The saturation field of the Hubbard model on the staggered dimer ladder

Spin-½ electrons move on an infinite one-dimensional lattice with sites A, B, C and D in each cell. Each cell's bonds, with the far end's cell offset in brackets, are of three types:
  α (strong legs): A–B, D–C(1), with t = 1
  β (weak legs): C–D, B–A(1), with t = 0.3
  γ (rungs): A–C, B–D, with t = 0.25
Each site has three bonds.

  H = −Σ_bonds t T_ij + Σ_sites U d_i,

with T_ij = Σ_σ (c†_iσ c_jσ + h.c.), n_i = n_i↑ + n_i↓ and d_i = n_i↑ n_i↓. Here U = 3. There is n = 1 electron per site. A field adds −ω times the total Sᶻ. What is the least ω = ω_c at which the state with all spins up is a ground state?

Bounds are rounded outwards (lower ones down, upper ones up), and Lanczos's values of Δ up. Percentages come from the printed bounds.

A lower bound on ω_c. The polarized state cannot hop, and is an eigenstate of H with energy 0 per site. If one flipped spin changes H by Δ, a dilute gas of them wins for ω < −Δ. Apply S⁻_A − S⁻_B − S⁻_C + S⁻_D, summed over the cells R with phase exp(ikR) at k = 0. Lanczos's recursion from this state has the diagonal elements 0, 3, 3, 3, 3 and squared couplings 4.61, 626/461, ≈5.1959, ≈0.77308. Numbers marked ≈ are rounded from exact fractions, which the later steps use. Two vectors give Δ = 1.5 − √(2.25 + 4.61) ≤ −1.1191, and further ones −1.1918, −1.2230 and −1.2250.
A larger basis has every configuration, up to translation, that H reaches in a few steps from a flip within one site. With 160 of them, the lowest Δ is about −1.226 at k = 0, −1.218 at π/6, −1.196 at π/3, −1.162 at π/2, −1.122 at 2π/3, −1.085 at 5π/6 and −1.059 at π. At k = 0 the proved bounds are:
steps | configurations | ω_c is at least
1 | 16 | 1.1191
2 | 32 | 1.2030
3 | 48 | 1.2231
4 | 64 | 1.2253
6 | 96 | 1.2258
Going on to 192 configurations adds nothing at this precision.
The flip can also fall apart. A hole at k = 0 changes H by at most −1.5500, and a distant down electron at k = 0 by at most 1.4500, so ω_c ≥ 0.1, which is no better.

An upper bound. Spread the terms of one cell of H − ωSᶻ − μ Σ n_i over equivalent places in a cluster operator h, or in several (I, II, …). The whole is then a positive sum of symmetric copies of these, so if all spins up is lowest in each, it is an exact ground state. The table has the least ω for which this was proved, with each type of term's total shared equally and with the shares optimized. In equal sharing, each of several clusters counts once for every symmetric copy that it has per cell. All sites are equivalent. Sites are named by position, so B1 is site B of cell 1.
row | sites | bonds | equal weights | optimized | excess over 1.2258 | seconds
(a) | A0 B0; B0 A1; A0 C0 | 1α; 1β; 1γ | 4.685 | 1.944 | 59% | <0.1
(b) | A0 B0 A1; A0 B0 C0 | 1α 1β; 1α 1γ | 2.129 | 1.584 | 29% | 0.2
(c) | A0 B0 C0 D0 | 1α 1β 2γ | 2.811 | 1.620 | 32% | 0.1
(d) | A0 B0 D0 A1 | 1α 1β 1γ | 2.938 | 1.449 | 18% | 0.2
(e) | A0 B0 C0 D0 C1 | 2α 1β 2γ | 1.688 | 1.396 | 14% | 0.4
(f) | A0 B0 D0 A1 B1 C1 | 3α 1β 2γ | 1.685 | 1.332 | 8.7% | 0.7
(g) | A0 B0 C0 D0 A1 C1 | 2α 2β 3γ | 2.000 | 1.352 | 10% | 0.8
(h) | A0 B0 C0 D0 A1 B1 C1 | 3α 2β 3γ | 1.561 | 1.300 | 6.1% | 4

Row (a), with sites numbered from 1 as listed, has bonds α 12 in I, β 12 in II and γ 12 in III. At ω = 1.95 and μ = 0.974, take
  h on I = −2 T_12 + 7.742(d_1 + d_2)/2 − 1.686(n_1 + n_2)/2 − 5.025(Sᶻ_1 + Sᶻ_2)/2.
  h on II = −0.6 T_12 + 2.323(d_1 + d_2)/2 − 1.108(n_1 + n_2)/2 − 1.513(Sᶻ_1 + Sᶻ_2)/2.
  h on III = −0.5 T_12 + 1.935(d_1 + d_2)/2 − 1.102(n_1 + n_2)/2 − 1.262(Sᶻ_1 + Sᶻ_2)/2.
All spins up has −4.1985, −1.8645 and −1.733. With Sᶻ lower by ½, 1, 3/2, … the lowest levels exceed that by about 0.10, 0.004, 2.61, 5.03 on I; 0.33, 0.004, 1.09, 1.51 on II; 0.23, 0.004, 0.86, 1.26 on III. So ω_c ≤ 1.95. The table's 1.944 has a separate certificate, not shown, with less rounded coefficients.

Row (b) has bonds α 12, β 23 in I and α 12, γ 13 in II. At ω = 1.59 and μ = 1.5, take
  h on I = −1.091 T_12 − 0.6 T_23 + 1.988 d_1 + 4.885 d_2 − 0.327 d_3 − 0.994 n_1 − 2.442 n_2 + 0.164 n_3 − 1.121 Sᶻ_1 − 1.732 Sᶻ_2 − 0.615 Sᶻ_3.
  h on II = −0.909 T_12 − 0.5 T_13 + 4.071 d_1 + 1.656 d_2 − 0.273 d_3 − 2.036 n_1 − 0.828 n_2 + 0.136 n_3 − 1.444 Sᶻ_1 − 0.935 Sᶻ_2 − 0.513 Sᶻ_3.
All spins up has −5.006 and −4.174. The levels exceed that by about 0.002, 0.004, 0.28, 0.69, 2.72, 3.47 on I; 0.001, 0.004, 0.24, 0.58, 2.27, 2.89 on II. So ω_c ≤ 1.59. The table's 1.584 has a separate certificate.

Row (e) has bonds α 12 45, β 34, γ 13 24. At ω = 1.4 and μ = 1.5, take
  h = −0.368 T_12 − 1.632 T_45 − 0.6 T_34 + 0.053 T_13 − 0.553 T_24 − 0.14 d_1 + 2.05 d_2 − 0.043 d_3 + 7.701 d_4 + 2.432 d_5 + 0.07 n_1 − 1.025 n_2 + 0.022 n_3 − 3.851 n_4 − 1.216 n_5 − 0.371 Sᶻ_1 − 0.695 Sᶻ_2 − 0.435 Sᶻ_3 − 2.427 Sᶻ_4 − 1.672 Sᶻ_5.
All spins up has −8.8. The levels exceed that by about 0.002, 0.003, 0.005, 0.04, 0.41, 0.69, 1.27, 1.67, 4.87, 5.60. So ω_c ≤ 1.4. The table's 1.396 has a separate certificate.

Row (f) has bonds α 12 36 45, β 24, γ 23 46. At ω = 1.34 and μ = 1.52, take
  h = −1.702(T_12 + T_45)/2 − 0.298 T_36 − 0.6 T_24 − 0.5(T_23 + T_46)/2 + 1.387(d_1 + d_5)/2 + 8.912(d_2 + d_4)/2 + 1.701(d_3 + d_6)/2 − 0.72(n_1 + n_5)/2 − 4.483(n_2 + n_4)/2 − 0.877(n_3 + n_6)/2 − 1.767(Sᶻ_1 + Sᶻ_5)/2 − 2.703(Sᶻ_2 + Sᶻ_4)/2 − 0.89(Sᶻ_3 + Sᶻ_6)/2.
All spins up has −8.76. The levels exceed that by about 0.24, 0.005, 0.32, 0.17, 0.56, 0.42, 1.03, 1.16, 2.48, 3.05, 4.75, 5.36. So ω_c ≤ 1.34. The table's 1.332 has a separate certificate.

Row (h) is best, and equal weights reach only 1.561. Result: 1.2258 ≤ ω_c ≤ 1.3. So no larger complex can lie more than 0.0742 per flip below the best of the trial states. The upper bound comes from row (h), by a separate certificate that is not shown.